Casimir bounds for Cu₄Fe₃ as an elongated triangular pyramid

Sites 1, 2, 3 are Fe³⁺ (s = 5/2); sites 4, 5, 6, 7 are Cu²⁺ (s = 1/2). H = Σ J Sᵢ·Sⱼ over 12 bonds (model values, cm⁻¹):
J = 20 on 1–2, 1–3, 1–4, 1–7, 2–3, 2–5, 2–7, 3–6, 3–7
J = −20 on 4–5, 4–6, 5–6
Bound E₀, the lowest of its 3456 energies, by splitting H into solvable pieces.

Bounds are rounded outwards (lower ones down, upper ones up). Gaps, the slack and its shares come from the printed numbers.

If H is a sum of pieces, E₀ is at least the sum of their lowest eigenvalues. S(A) sums the spins on the sites A, so S(A)² = Σ s(s+1) + 2Σ Sᵢ·Sⱼ. Two such spins of sizes a and b, coupled to c (written a ⊗ b → c), have S(A)·S(B) = [c(c+1) − a(a+1) − b(b+1)]/2. Images are under the 6 symmetries generated by (2 3)(5 6) and (1 2)(4 5).

Minimizing each bond, E₀ ≥ −3×20×(5/2)×(5/2 + 1) − 6×20×(1/2)×(5/2 + 1) − 3×20×(1/2)×(1/2) = −750. That would need S₁·S(2,3,4,7) = −2×8.75 − 2×1.75 = −21, below its minimum −17.5.

A star is a site with some of its neighbours. A linear program shares the couplings among stars:
  10 S₁·S(2,3,4,7) ≥ −10×(5/2)×(6 + 1) = −175; likewise S₂·S(1,3,5,7) and S₃·S(1,2,6,7)
  10 S₇·S(1,2,3) ≥ −10×(1/2)×(15/2 + 1) = −42.5
  10 S₁·S₄ ≥ −10×(1/2)×(5/2 + 1) = −17.5; likewise S₂·S₅ and S₃·S₆
  −20 S₄·S₅ ≥ −20×(1/2)×(1/2) = −5; likewise S₄·S₆ and S₅·S₆
Pairs in several pieces get their full J: 2×10 = 20 on 1–2, 1–4, 1–7 (and pairs equivalent by symmetry). So E₀ ≥ −3×175 − 42.5 − 3×17.5 − 3×5 = −635. No weights do better: ⟨Sᵢ·Sⱼ⟩ = −43/6 on 1–2, 1–3, 2–3; −1.75 on 1–4, 2–5, 3–6; −17/12 on 1–7, 2–7, 3–7; 0.25 on 4–5, 4–6, 5–6 obeys all such inequalities at this energy. But it makes S(1,2,3,7)² = 27 + 2×(−3×43/6 − 3×17/12) = −24.5, below its minimum 0.

Adding triangles and tetrahedra:
  10 S(1,2,3,7)² ≥ 0
  20 S₁·S₄ ≥ −20×(1/2)×(5/2 + 1) = −35; likewise S₂·S₅ and S₃·S₆
  −20 S₄·S₅ ≥ −20×(1/2)×(1/2) = −5; likewise S₄·S₆ and S₅·S₆
Subtract the squares' s(s+1) terms, 30×8.75 + 10×0.75 = 270. So E₀ ≥ −3×35 − 3×5 − 270 = −390. Bicliques such as S(1,2)·S(3,7) gain nothing.

S(A)², S(B)² and S(A)·S(B) commute, so mixed pieces are solvable too, bonded or not:
  (40/3) S(1,2,3)·S(4,5,6,7) + (25/3) S(1,2,3)² + 5 S(4,5,6,7)² is least at 3/2 ⊗ 2 → 1/2: (40/3)×(−9/2) + (25/3)×(15/4) + 5×6 = 5/4
  −(50/3) S₄·S(2,3,5,6,7) + (5/3) S(2,3,5,6,7)² is least at 1/2 ⊗ 5/2 → 3: −(50/3)×(5/4) + (5/3)×(35/4) = −25/4 [3 images]
Pairs in several pieces get their full J: 50/3 + 10/3 = 20 on 1–2; 40/3 + 2×10/3 = 20 on 1–4, 1–7; 40/3 + 10/3 − 50/3 = 0 on 1–5; 10 + 10/3 − 2×50/3 = −20 on 4–5; 10 + 2×10/3 − 50/3 = 0 on 4–7 (and pairs equivalent by symmetry). Subtract the squares' s(s+1) terms, 35×(35/4) + 35×(3/4) = 665/2. So E₀ ≥ 5/4 − 3×25/4 − 665/2 = −350.

Any state's mean energy bounds E₀ from above. A collinear state with 2, 3, 4 down frustrates 1–7, 2–3, 4–5, 4–6 and gives −2×125 − 5×25 − 5 + 2×5 + 25 + 125 = −220. In a coupled state Sᵢ acts as gᵢS(A) (projection theorem), with g = 1 at first. Joining A to B adds the energy K times the product S(A)·S(B), where K = Σ J gᵢgⱼ over the bonds between them:
  Align S(4,7) to 1: g = 1/2.
  S₂ with S₅, 5/2 ⊗ 1/2 → 2: product (6 − 8.75 − 0.75)/2 = −1.75, K = 20, energy −35; g scales by (8.75 − 1.75)/6 = 7/6 and −1/6.
  S₃ with S₆, 5/2 ⊗ 1/2 → 2: product (6 − 8.75 − 0.75)/2 = −1.75, K = 20, energy −35; g scales by (8.75 − 1.75)/6 = 7/6 and −1/6.
  S(2,5) with S(3,6), 2 ⊗ 2 → 2: product (6 − 6 − 6)/2 = −3, K = 20×(7/6)×(7/6) − 20×(−1/6)×(−1/6) = 80/3, energy −80; g scales by 1/2 and 1/2.
  S(2,3,5,6) with S(4,7), 2 ⊗ 1 → 3: product (12 − 6 − 2)/2 = 2, K = 2×20×(1/2)×(7/12) − 2×20×(−1/12)×(1/2) = 40/3, energy 80/3; g scales by (6 + 2)/12 = 2/3 and 1/3.
  S₁ with S(2…7), 5/2 ⊗ 3 → 1/2: product (0.75 − 8.75 − 12)/2 = −10, K = 2×20×(7/18) + 2×20×(1/6) = 200/9, energy −2000/9.
So E₀ ≤ −2×35 − 80 + 80/3 − 2000/9 = −3110/9, with S = 1/2.

method | certified E₀ | relative gap to −348.33
12 bonds | ≥ −750.00 | 115%
+ 49 stars | ≥ −635.00 | 82%
+ 6 triangles and tetrahedra | ≥ −390.00 | 12%
+ 6 bicliques | ≥ −390.00 | 12%
4 pieces as above | ≥ −350.00 | 0.48%
SDP, ⟨O†O⟩ ≥ 0 for O linear in the spins (6 moments, <0.1 s) | ≥ −405.55 | 16%
SDP, O quadratic (38 moments, <0.1 s) | ≥ −352.51 | 1.2%
collinear | ≤ −220.00 | 37%
coupled | ≤ −345.55 | 0.80%
diagonalization (blocks ≤ 78, <0.1 s) | −348.34 to −348.33 | 0

Uncertified ⟨Sᵢ·Sⱼ⟩, averaged over images, in the ground state (coupled state in brackets): −4.06 (−3.95) on 1–2, −1.69 (−1.72) on 1–4, −0.12 (−0.17) on 1–7, −0.06 (−0.08) on 4–5. The last split's slack, −348.33 + 350 = 1.67, divides among its pieces by how far their means in that state (from unrounded correlations) exceed their minima:
piece | mean | minimum | share with images
(40/3) S(1,2,3)·S(4,5,6,7) + (25/3) S(1,2,3)² + 5 S(4,5,6,7)² | 2.785 | 1.25 | 92%
−(50/3) S₄·S(2,3,5,6,7) + (5/3) S(2,3,5,6,7)² | −6.208 | −6.25 | 8%

Diagonalization finds S = 1/2 for the ground state. It puts other total spins, led by 3/2, above −325.13, so at least 23.2 cm⁻¹ higher.